Lower bounds from smaller clusters, for charges (−1, +2, −1, +2, −1) of masses (3, 2, 2, 1, 1) in a plane

Five point charges move in a continuous plane, with H = Σ pᵢ²/2mᵢ + Σᵢ<ⱼ qᵢqⱼ/rᵢⱼ and ħ = 1. Particles 1 to 5 have charges −1, +2, −1, +2, −1 and masses 3, 2, 2, 1, 1. E is the bottom of the spectrum, at zero total momentum. Labels such as 12 name groups of particles. Bound E by splitting H.

Bounds are rounded outwards (lower ones down, upper ones up). Gaps, and percentages of them, come from the printed numbers.

If H is split into pieces, E is at least the sum of their ground energies. An attraction −g/r with kinetic energy νk²/2, where the momentum k is conjugate to the separation, has the ground energy −2g²/ν. An isolated pair has ν = 1/mᵢ + 1/mⱼ:
attracting pairs | g | ν | energy alone
12 | 2 | 5/6 | −9.6
14 | 2 | 4/3 | −6
23 | 2 | 1 | −8
25 | 2 | 1.5 | −16/3
34 | 2 | 1.5 | −16/3
45 | 2 | 2 | −4

Drop the repulsions (13, 15, 24, 35) and divide each particle's kinetic energy equally among its attractions. Rounded down, the pairs get ν₁₂ = 1/3; ν₁₄ = 0.5; ν₂₃ = 5/12; ν₂₅ = 2/3; ν₃₄ = 7/12; ν₄₅ = 5/6, so E ≥ −2[4/(1/3) + 4/0.5 + 4/(5/12) + 4/(2/3) + 4/(7/12) + 4/(5/6)] ≥ −94.515. Better, particle 1 gives 0.73 to 12 and 0.27 to 14; 2 gives 0.62 to 12 and 0.38 to 23; 3 gives 0.73 to 23 and 0.27 to 34; 4 gives 0.47 to 14, 0.42 to 34 and 0.11 to 45; 5 gives 0.56 to 25 and 0.44 to 45. Then ν₁₂ = 0.5533; ν₁₄ = ν₂₅ = 0.56; ν₂₃ = ν₃₄ = 0.555; ν₄₅ = 0.55, and E ≥ −2[4/0.5533 + 2 × 4/0.56 + 2 × 4/0.555 + 4/0.55] ≥ −86.405.

At zero total momentum p₁ can be eliminated, and any combination Σcₙpₙ with cⱼ − cᵢ = 1 (and c₁ = 0) is conjugate to the separation of i and j. A semidefinite program picks
k₁₂ = p₂ + 0.581p₃ + 0.402p₄ + 0.567p₅, ν₁₂ = 0.644
k₁₄ = 0.258p₂ + 0.388p₃ + p₄ + 0.406p₅, ν₁₄ = 0.805
k₂₃ = −0.337p₂ + 0.663p₃ + 0.164p₄ + 0.015p₅, ν₂₃ = 0.718
k₂₅ = −0.208p₂ + 0.003p₃ + 0.111p₄ + 0.792p₅, ν₂₅ = 0.93
k₃₄ = −0.102p₂ − 0.456p₃ + 0.544p₄ + 0.027p₅, ν₃₄ = 0.853
k₄₅ = 0.066p₂ − 0.008p₃ − 0.369p₄ + 0.631p₅, ν₄₅ = 1.021
To three decimals, Σνk² is 0.833p₂² + 0.832p₃² + 1.331p₄² + 1.33p₅² + 0.666p₂·p₃ + 0.666p₂·p₄ + 0.666p₂·p₅ + 0.665p₃·p₄ + 0.665p₃·p₅ + 0.664p₄·p₅, and twice the kinetic energy is 0.833p₂² + 0.833p₃² + 1.333p₄² + 1.333p₅² + 0.667p₂·p₃ + 0.667p₂·p₄ + 0.667p₂·p₅ + 0.667p₃·p₄ + 0.667p₃·p₅ + 0.667p₄·p₅. Unrounded, the latter minus the former is positive semidefinite. So E ≥ −2[4/0.644 + 4/0.805 + 4/0.718 + 4/0.93 + 4/0.853 + 4/1.021] ≥ −59.319.

A triple can also keep part of a repulsion. Each takes a positive part of the kinetic form, which fixes its three ν (rounded here, with their shares of the isolated values; the rest of each is spent in triples that lack that pair). Its energy is at least inf (hφ)/φ for its Hamiltonian h and any φ > 0 (Barta). Here log φ is a polynomial of 255 terms in compactified distances, and Bernstein expansions verify the infimum. With optimized shares:
124: potential −1.08/r₁₂ − 1.48/r₁₄ + 1.56/r₂₄, with ν₁₂ = 0.4074 (49%), ν₁₄ = 0.7093 (53%), ν₂₄ = 0.2369 (16%). Its pair 14 alone would have −6.176, and the triple is above −6.2838.
123: potential −0.52/r₁₂ − 0.68/r₂₃ + 0.76/r₁₃, with ν₁₂ = 0.2045 (25%), ν₂₃ = 0.3132 (31%), ν₁₃ = 0.0446 (5.4%). Its pair 23 alone would have −2.953, and the triple is above −2.9942.
125: potential −0.4/r₁₂ − 0.68/r₂₅ + 0.62/r₁₅, with ν₁₂ = 0.1611 (19%), ν₂₅ = 0.3954 (26%), ν₁₅ = 0.1124 (8.4%). Its pair 25 alone would have −2.339, and the triple is above −2.3844.
235: potential −0.32/r₂₃ − 0.48/r₂₅ + 0.49/r₃₅, with ν₂₃ = 0.1392 (14%), ν₂₅ = 0.2820 (19%), ν₃₅ = 0.0680 (4.5%). Its pair 25 alone would have −1.634, and the triple is above −1.6591.
234: potential −1/r₂₃ − 1.38/r₃₄ + 1.48/r₂₄, with ν₂₃ = 0.4462 (45%), ν₃₄ = 0.7625 (51%), ν₂₄ = 0.1437 (9.6%). Its pair 34 alone would have −4.995, and the triple is above −5.0781.
134: potential −0.24/r₁₄ − 0.26/r₃₄ + 0.24/r₁₃, with ν₁₄ = 0.1541 (12%), ν₃₄ = 0.1780 (12%), ν₁₃ = 0.0109 (1.3%). Its pair 34 alone would have −0.7596, and the triple is above −0.9961.
145: potential −0.28/r₁₄ − 0.44/r₄₅ + 0.38/r₁₅, with ν₁₄ = 0.1712 (13%), ν₄₅ = 0.3243 (16%), ν₁₅ = 0.0457 (3.4%). Its pair 45 alone would have −1.194, and the triple is above −1.2722.
345: potential −0.36/r₃₄ − 0.54/r₄₅ + 0.51/r₃₅, with ν₃₄ = 0.2203 (15%), ν₄₅ = 0.3894 (19%), ν₃₅ = 0.0541 (3.6%). Its pair 45 alone would have −1.498, and the triple is above −1.5390.
245: potential −0.84/r₂₅ − 1.02/r₄₅ + 0.96/r₂₄, with ν₂₅ = 0.6136 (41%), ν₄₅ = 0.8083 (40%), ν₂₄ = 0.0552 (3.7%). Its pair 45 alone would have −2.574, and the triple is above −3.4008, by a smaller φ of 71 terms.
So E ≥ −6.2838 − 2.9942 − 2.3844 − 1.6591 − 5.0781 − 0.9961 − 1.2722 − 1.5390 − 3.4008 ≥ −25.608.

From above, 300 correlated Gaussians give E ≤ −18.952, in ball arithmetic. Relative to that energy:
pieces | E ≥ | gap | seconds
pairs, equal shares | −94.515 | 399% | –
pairs, tuned shares | −86.405 | 356% | –
pairs, mixed momenta | −59.319 | 213% | 0.04
triples | −25.608 | 35% | 640
Thus −25.608 ≤ E ≤ −18.952, from the row for triples. Triples close 84% of the gap that pairs leave.

The rest is uncertified. The triples' own trial energies add up to −24.907, so up to about 11% of their gap comes from bounding them, and the rest from the splitting. With the repulsions dropped, the best triples would give about −56.5. In the Gaussian state the repulsion is 3.78 (13), 2.93 (15), 9.80 (24) and 2.75 (35), or 48% of the pairs' gap of 40.367. Each triple's mean in that state exceeds its bound. The last column is the loss, relative to |E|, of the best splitting without that triple and its copies.
triple | mean | excess, over all copies | loss without it
124 | −5.4137 | 0.8701 | 15%
123 | −2.2269 | 0.7673 | 5.9%
125 | −1.7638 | 0.6206 | 2.2%
235 | −1.0488 | 0.6103 | 1.1%
234 | −4.2034 | 0.8747 | 12%
134 | −0.4097 | 0.5864 | 0.51%
145 | −0.6514 | 0.6208 | 0.92%
345 | −0.8558 | 0.6832 | 1.3%
245 | −2.3788 | 1.0220 | 6.4%

The relaxations' optimal ⟨1/r⟩, beside the Gaussian state's:
pairs | coupling | pairs' optimum | triples' optimum | Gaussians
12 | −2 | 12.4 | 7.0 | 7.71
13 | +1 | dropped | 2.5 | 3.78
14 | −2 | 9.94 | 5.4 | 3.79
15 | +1 | dropped | 2.1 | 2.93
23 | −2 | 11.1 | 6.1 | 5.77
24 | +4 | dropped | 2.0 | 2.45
25 | −2 | 8.60 | 4.6 | 3.67
34 | −2 | 9.38 | 5.0 | 4.02
35 | +1 | dropped | 1.9 | 2.75
45 | −2 | 7.84 | 4.1 | 3.60